A particle in a polyomino of 20 squares

· · · A · · ·
· · B C D E F
G H I J K L ·
M N O P Q · ·
· · · R S T ·

A to T are unit squares. Bound the lowest eigenvalue λ of the continuum −∇² in the lettered region, with ψ = 0 on its walls. Then bound the probabilities of some well-occupied squares.

Bounds, including those on probabilities, are rounded outwards (lower ones down, upper ones up). Gaps and the probabilities' ranges come from the printed bounds.

Enlarging the region lowers λ, so the enclosing 7×5 box gives λ ≥ π²(1/49 + 1/25) ≥ 0.5962. Rounding it into a disc of the same area 20 also lowers it (Faber–Krahn), so λ ≥ 2.4048²π/20 ≥ 0.9084. Along a wall-to-wall chord of length ℓ, the kinetic energy is at least π²/ℓ² per unit probability. Summed over the axis-parallel chords through a point, 1/ℓ² is 1/36 + 1/25 = 61/900 in J; 1/25 + 1/25 = 2/25 in C and P; 1/36 + 1/16 = 13/144 in K; 1/25 + 1/16 = 41/400 in D and Q; 1/36 + 1/9 = 5/36 in I; 1/25 + 1/9 = 34/225 in B, O and R; and no less in A, E, F, G, H, L, M, N, S and T. So λ ≥ 61π²/900 ≥ 0.6689.

The inscribed 3×3 rectangle BCDIJKOPQ gives λ ≤ 2π²/9 ≤ 2.194. A better trial state mixes the normalized ground states of four rectangles, each extended by zero: u₁ on BCDIJKOPQ (3×3, level 2.194), u₂ on GHIJKMNOPQ (5×2, level 2.863), u₃ on BCDEIJKL (4×2, level 3.085) and u₄ on CDJKPQRS (2×4, level 3.085). Where they overlap, (∫uᵢuⱼ, ∫∇uᵢ·∇uⱼ) is (0.593, 0.886) for u₁u₂; (0.722, 1.24) for u₁u₃ and u₁u₄; (0.194, −0.465) for u₂u₃; (0.386, 0.392) for u₂u₄; (0.509, 0.629) for u₃u₄. These are rounded to the safe side, and ψ = 9u₁ + 10u₂ + 8u₃ + 5u₄ has ∫ψ² ≥ 656.048 and ∫|∇ψ|² ≤ 1203.339, so λ ≤ 1.835.

Hersch's method gives each shared edge its own number p, and adds p∫ψ² over that edge to the energy on one side and −p∫ψ² on the other, which changes nothing in total. Each square then separates into intervals with these Robin coefficients at their ends (∞ at walls), and λ is at least the lowest square's level. The table gives each interval's two coefficients and its ground state, with rounded constants and coordinates measured within the square, and adds up the exact levels, each rounded down.

square | x ends: ground state | y ends: ground state | level ≥
A | (∞, ∞): sin(πx) | (−2.92, ∞): sinh(2.90(1−y)) | 9.869 − 8.425 = 1.444
B | (∞, −0.58): sin(1.08x) | (−0.91, ∞): sin(0.515(1−y)) | 1.159 + 0.265 = 1.424
C | (0.58, 0.48): cos(0.985x − 0.53) | (−0.53, 2.92): sin(0.680(1−y) + 0.23) | 0.970 + 0.462 = 1.432
D | (−0.48, 0.86): sinh(0.171(1−x) + 0.20) | (−0.46, ∞): sin(1.21(1−y)) | −0.030 + 1.455 = 1.425
E | (−0.86, 2.92): sinh(0.519(1−x) + 0.18) | (−0.35, ∞): sin(1.31(1−y)) | −0.270 + 1.715 = 1.445
F | (−2.92, ∞): sinh(2.90(1−x)) | (∞, ∞): sin(πy) | −8.425 + 9.869 = 1.444
G | (∞, −1.28): sinh(0.943x) | (−0.07, ∞): sin(1.52(1−y)) | −0.889 + 2.325 = 1.436
H | (1.28, −1.3): cosh(1.30x + 2.4) | (0.35, ∞): sin(1.77(1−y)) | −1.695 + 3.120 = 1.425
I | (1.3, −0.35): sin(0.611x + 0.44) | (0.32, 0.91): cos(1.03y − 0.30) | 0.373 + 1.054 = 1.427
J | (0.35, 0.34): cos(0.808x − 0.41) | (0.31, 0.53): cos(0.880y − 0.34) | 0.652 + 0.775 = 1.427
K | (−0.34, 1.51): sin(0.684(1−x) + 0.43) | (0.59, 0.46): cos(0.980y − 0.54) | 0.468 + 0.961 = 1.429
L | (−1.51, ∞): sinh(1.30(1−x)) | (∞, 0.35): sin(1.77y) | −1.696 + 3.120 = 1.424
M | (∞, −1.36): sinh(1.08x) | (∞, 0.07): sin(1.61y) | −1.161 + 2.605 = 1.444
N | (1.36, −0.72): sinh(0.530x + 0.41) | (∞, −0.35): sin(1.31y) | −0.281 + 1.715 = 1.434
O | (0.72, −0.63): sinh(0.594x + 1.2) | (∞, −0.32): sin(1.34y) | −0.354 + 1.783 = 1.429
P | (0.63, 0.35): cos(0.944x − 0.59) | (1.56, −0.31): sin(0.731y + 0.44) | 0.890 + 0.535 = 1.425
Q | (−0.35, ∞): sin(1.31(1−x)) | (0.7, −0.59): sinh(0.541y + 1.0) | 1.715 − 0.293 = 1.422
R | (∞, 0.47): sin(1.82x) | (∞, −1.56): sinh(1.37y) | 3.323 − 1.881 = 1.442
S | (−0.47, 2.92): sin(0.763(1−x) + 0.26) | (∞, −0.7): sin(0.921y) | 0.582 + 0.847 = 1.429
T | (−2.92, ∞): sinh(2.90(1−x)) | (∞, ∞): sin(πy) | −8.425 + 9.869 = 1.444

Hence λ ≥ 1.422, set by Q. Subdividing tightens this. Each row below uses the optimal p on its grid for the lower bound, and Rayleigh–Ritz with piecewise biquadratic functions for the upper one. Graded parts grow as 1:3:5:… from both ends.

parts per side | numbers p | functions | lower | upper | gap/upper | time
1 | 27 | 55 | 1.428 | 1.568 | 8.9% | 10 ms
2 equal | 134 | 269 | 1.476 | 1.552 | 4.9% | 20 ms
4 equal | 588 | 1177 | 1.510 | 1.546 | 2.3% | 60 ms
8 equal | 2456 | 4913 | 1.527 | 1.544 | 1.1% | 0.3 s
8 graded | 2456 | 4913 | 1.5337 | 1.5419 | 0.53% | 0.3 s
16 graded | 10032 | 20065 | 1.5392 | 1.5416 | 0.16% | 1.2 s

The certificate's 1.422 closes 81% of the gap between Faber–Krahn's 0.9084 and the upper bound 1.5416.

Add a potential ±v where the ground state has probability P. As a trial state it gives λ(±v) ≤ λ ± vP, so with λ ≤ 1.5416, Hersch's lower bounds on λ(+v) and λ(−v) confine P.

place | v | λ(+v) ≥ | λ(−v) ≥ | proved range of P | best trial state
J | 0.5 | 1.6611 | 1.4037 | 23.9% to 27.6% | 25.8%
P | 0.5 | 1.6015 | 1.4638 | 11.9% to 15.6% | 13.7%
K | 0.5 | 1.5970 | 1.4680 | 11.0% to 14.8% | 12.8%
I | 0.5 | 1.5958 | 1.4692 | 10.8% to 14.5% | 12.6%